Charge transfer with three strictly correlated electrons on 11 sites of a triangular lattice

A finite lattice model has three electrons, at most one per site. Along two unit vectors at 60°, the sites are A (2,0), B (0,2), C (1,2), D (8,0), E (9,0), F (7,2), G (8,2), H (6,3), J (7,3), K (8,3), L (7,4). The Coulomb pair energy 100/r is rounded to w = 100, 58, 50, 38, 33, 29, 28, 18, 17, 16, 16, 15, 14, 14, 13, 13, 13, 13, 12, 12 at squared distances r² = 1, 3, 4, 7, 9, 12, 13, 31, 36, 37, 39, 43, 49, 52, 57, 61, 63, 64, 67, 73. For 0 ≤ x ≤ 0.65 the mean occupations are ρ = A 0.25, B x, C 0.15, D 0.2, E 0.25, F 0.05 + x, G 0.3, H 0.75 − x, J 0.2, K 0.65 − x, L 0.2. A plan is a mixture of configurations (lists of occupied sites) with these means, and V(x) is the least mean repulsion of any plan.

The pair energies are
   B   C  D   E  F   G   H   J   K   L
A 50  58 17  14 16  14  16  14  13  13
B    100 14  12 14  13  15  13  12  12
C        16  14 17  14  18  15  13  14
D           100 58  50  38  38  33  28
E               50  58  33  38  38  29
F                  100 100 100  58  50
G                       58 100 100  58
H                          100  50  58
J                              100 100
K                                  100

Lower bounds. For a potential u on the sites, let c be the least of repulsion minus summed u over the 165 configurations. Averaging over a plan gives V(x) ≥ c + Σ u_i ρ_i(x), a line of slope u_B + u_F − u_H − u_K. Each u below is optimal at the stated x, and a configuration that attains c is in brackets.
1. At x = 0, u = (3, 0, 4, 45, 45, 100, 107, 92, 140, 106, 97) has c = 66 − 188 = −122 (AEJ) and Σuρ = 244 − 98x, so V ≥ 122 − 98x.
2. At x = 0.65, u = (4, 1, 5, 3, 0, 54, 51, 12, 40, 8, 0) has c = 80 − 59 = 21 (ABF) and Σuρ = 42.55 + 35x, so V ≥ 63.55 + 35x.
3. Lines 1 and 2 cross at x ≈ 0.44, where u = (2, 0, 4, 55, 53, 83, 81, 65, 70, 61, 53) has c = 88 − 148 = −60 (AGH) and Σuρ = 166.8 − 43x, so V ≥ 106.8 − 43x.
4. Lines 1 and 3 cross at x ≈ 0.28, where u = (3, 0, 4, 54, 53, 109, 115, 92, 132, 97, 89) has c = 66 − 188 = −122 (AEJ) and Σuρ = 241.6 − 80x, so V ≥ 119.6 − 80x.
5. Lines 2 and 3 cross at x ≈ 0.55, where u = (3, 0, 4, 55, 53, 106, 104, 64, 93, 61, 53) has c = 66 − 149 = −83 (AEJ) and Σuρ = 178.95 − 19x, so V ≥ 95.95 − 19x.
6. Lines 1 and 4 cross at x ≈ 0.13, where u = (3, 0, 4, 45, 45, 100, 107, 92, 132, 98, 89) has c = 66 − 180 = −114 (AEJ) and Σuρ = 235.6 − 90x, so V ≥ 121.6 − 90x.
7. Lines 3 and 4 cross at x ≈ 0.35, where u = (2, 0, 4, 55, 53, 110, 115, 92, 131, 95, 87) has c = 88 − 209 = −121 (AGH) and Σuρ = 239.7 − 77x, so V ≥ 118.7 − 77x.
8. Lines 3 and 5 cross at x ≈ 0.45, where u = (2, 0, 4, 55, 53, 106, 104, 65, 93, 61, 53) has c = 88 − 171 = −83 (AGH) and Σuρ = 179.45 − 20x, so V ≥ 96.45 − 20x.
9. Lines 4 and 6 cross at x = 0.2, where u = (3, 0, 4, 53, 53, 108, 114, 92, 131, 97, 89) has c = 66 − 187 = −121 (AEJ) and Σuρ = 240.85 − 81x, so V ≥ 119.85 − 81x.
10. Lines 6 and 9 cross at x ≈ 0.19, where u = (3, 0, 4, 45, 45, 100, 106, 92, 131, 97, 89) has c = 66 − 179 = −113 (AEJ) and Σuρ = 234.45 − 89x, so V ≥ 121.45 − 89x.

Upper bounds. At both ends, and wherever the highest line changes, a plan attains it:
x = 0: 0.2 DHK + 0.2 EHK + 0.2 GHL + 0.15 AHK + 0.05 AGJ + 0.05 AJK + 0.05 CEJ + 0.05 CFK + 0.05 CGJ costs 0.2·121 + 0.2·121 + 0.2·174 + 0.15·79 + 0.05·128 + 0.05·127 + 0.05·67 + 0.05·88 + 0.05·129 = 122.
Lines 1 and 6, x = 0.4/8 = 0.05: 0.2 DHK + 0.2 GHL + 0.15 AHK + 0.15 EHK + 0.1 AGJ + 0.1 CFK + 0.05 BEJ + 0.05 CEJ costs 0.2·121 + 0.2·174 + 0.15·79 + 0.15·121 + 0.1·128 + 0.1·88 + 0.05·63 + 0.05·67 = 117.1.
Lines 6 and 10, x = 0.15: 0.2 DHK + 0.2 GHL + 0.15 BEJ + 0.1 AFK + 0.1 AGH + 0.1 CFK + 0.05 AHK + 0.05 CEJ + 0.05 EHK costs 0.2·121 + 0.2·174 + 0.15·63 + 0.1·87 + 0.1·88 + 0.1·88 + 0.05·79 + 0.05·67 + 0.05·121 = 108.1.
Lines 10 and 9, x = 1.6/8 = 0.2: 0.2 DHK + 0.15 AGH + 0.15 BEJ + 0.15 GHL + 0.1 AFK + 0.1 CFK + 0.05 BFL + 0.05 CEJ + 0.05 EHK costs 0.2·121 + 0.15·88 + 0.15·63 + 0.15·174 + 0.1·87 + 0.1·88 + 0.05·76 + 0.05·67 + 0.05·121 = 103.65.
Lines 9 and 4, x = 0.25: 0.2 AGH + 0.2 BEJ + 0.2 DHK + 0.15 CFK + 0.1 GHL + 0.05 AFK + 0.05 BFL + 0.05 EFL costs 0.2·88 + 0.2·63 + 0.2·121 + 0.15·88 + 0.1·174 + 0.05·87 + 0.05·76 + 0.05·129 = 99.6.
Lines 4 and 7, x = 0.9/3 = 0.3: 0.25 AGH + 0.2 DHK + 0.15 BEJ + 0.1 BFL + 0.1 CFK + 0.1 EFL + 0.05 BFK + 0.05 CGJ costs 0.25·88 + 0.2·121 + 0.15·63 + 0.1·76 + 0.1·88 + 0.1·129 + 0.05·84 + 0.05·129 = 95.6.
Lines 7 and 3, x = 11.9/34 = 0.35: 0.25 AGH + 0.15 CFK + 0.15 EFL + 0.1 BDJ + 0.1 BEJ + 0.1 DHK + 0.05 BFK + 0.05 BFL + 0.05 BGH costs 0.25·88 + 0.15·88 + 0.15·129 + 0.1·65 + 0.1·63 + 0.1·121 + 0.05·84 + 0.05·76 + 0.05·86 = 91.75.
Lines 3 and 8, x = 10.35/23 = 0.45: 0.25 AGH + 0.2 BDJ + 0.15 CFK + 0.15 EFL + 0.1 BEF + 0.05 BFK + 0.05 BFL + 0.05 BGH costs 0.25·88 + 0.2·65 + 0.15·88 + 0.15·129 + 0.1·76 + 0.05·84 + 0.05·76 + 0.05·86 = 87.45.
Lines 8 and 5, x = 0.5: 0.25 AGH + 0.2 BDJ + 0.15 BEF + 0.1 BFL + 0.1 CFK + 0.1 EFL + 0.05 BFK + 0.05 CFG costs 0.25·88 + 0.2·65 + 0.15·76 + 0.1·76 + 0.1·88 + 0.1·129 + 0.05·84 + 0.05·131 = 86.45.
Lines 5 and 2, x = 32.4/54 = 0.6: 0.25 BEF + 0.2 BDJ + 0.15 AGH + 0.15 BFL + 0.15 CFG + 0.05 AFK + 0.05 AFL costs 0.25·76 + 0.2·65 + 0.15·88 + 0.15·76 + 0.15·131 + 0.05·87 + 0.05·79 = 84.55.
x = 0.65: 0.25 BEF + 0.2 BDJ + 0.15 BFL + 0.15 CFG + 0.1 AGH + 0.05 ABF + 0.05 AFG + 0.05 AFL costs 0.25·76 + 0.2·65 + 0.15·76 + 0.15·131 + 0.1·88 + 0.05·80 + 0.05·130 + 0.05·79 = 86.3.
Mixing neighbouring plans attains it in between, so V is exact throughout. Its greatest sag below its end-to-end chord is 11.03, and relative to that the largest gap was 81% with 2 lines, 23% with 3, 22% with 4, 6.0% with 5, 1.2% with 6, 0.45% with 7 or 8 and 0.40% with 9.

At a kink two potentials are optimal, so their difference stops a combination of counts n from fluctuating:
x | slope | in every optimal plan
0.05 | −98 → −90 | n(JKL) = 1
0.15 | −90 → −89 | n(GJK) = 1
0.2 | −89 → −81 | n(DEFG) = 1
0.25 | −81 → −80 | n(DFGJ) = 1
0.3 | −80 → −77 | n(DF) − n(AJ) − 2n(KL) = −1, and also n(ADFJ) = 1
0.35 | −77 → −43 | 61n(J) + 34n(GKL) + 27n(FH) = 61, and also n(GJKL) = 1
0.45 | −43 → −20 | n(FGJ) = 1
0.5 | −20 → −19 | n(A) − n(H) = 0
0.6 | −19 → 35 | 54n(ABC) + n(DFH) = 55
For any bias b between −19 and 35, V(x) − bx is least at x = 0.6.